Slicing a valley into transverse oscillators

A particle in two dimensions has H = −∇² + V with V = (2x⁴ + 2)²y² (ħ²/2m = 1). E₀ is its lowest energy. Bound E₀ from below by solving for y at fixed x, and from above by a trial state.

Bounds are rounded outwards (lower ones down, upper ones up). Gaps and percentages come from the rounded numbers as printed.

At fixed x the y oscillator has energy at least 2x⁴ + 2. So E₀ is at least the lowest level of a particle on the line, for which now V = 2x⁴ + 2. That confines, though the valley's floor is flat. Its ground state is even, so work on x > 0. For real W(x), integrating ‖ψ′ + Wψ‖² by parts gives H = A†A + U, with A = d/dx + W and U = V + W′ − W² (W(0) = 0 leaves no boundary term). As A†A ≥ 0, E₀ ≥ inf U, and a number lies under U if the difference can be written with no negative term.

With W = ax, U = 2x⁴ − a²x² + a + 2, and inf U is largest near a = 1.26. For W = 4x/3,
  W′ = 4/3 and W² = 16x²/9
  U = 2x⁴ − 16x²/9 + 10/3
  U − 238/81 = 2x⁴ − 16x²/9 + 32/81 = 2(x² − 4/9)² ≥ 0
so E₀ ≥ 238/81 > 2.93.

With W = bx² + ax, U = (2 − b²)x⁴ − 2abx³ − a²x² + 2bx + a + 2, and inf U is largest near a = 1.19 and b = 0.500. For W = 2x²/5 + 6x/5,
  W′ = 4x/5 + 6/5 and W² = 4x⁴/25 + 24x³/25 + 36x²/25
  U = 46x⁴/25 − 24x³/25 − 36x²/25 + 4x/5 + 16/5
  U − 503/160 = x(x − 3/4)²(46x/25 + 9/5) + (9/40)(x − 1/2)² + x/80 ≥ 0
so E₀ ≥ 503/160 > 3.14.

Upper bound, in the plane. Under ψ², let x and y be independent Gaussians with variances α and β, and means 0. The Gaussian has ⟨H⟩ = 1/(4α) + 1/(4β) + β(420α⁴ + 24α² + 4), and α = 1/5 and β = 1/5 give E₀ ≤ 5/4 + 5/4 + 704/625 = 4533/1250 < 3.63.

So 3.14 ≤ E₀ ≤ 3.63, a gap of 14% of the zero-point energy. Numerically (uncertified) E₀ ≈ 3.396. On the same scale the lower bounds 2.93 and 3.14 miss it by 14% and 7.5%, and the upper by 6.9%. The problem on the line has its level near 3.336, so slicing causes 23% of the best lower bound's miss.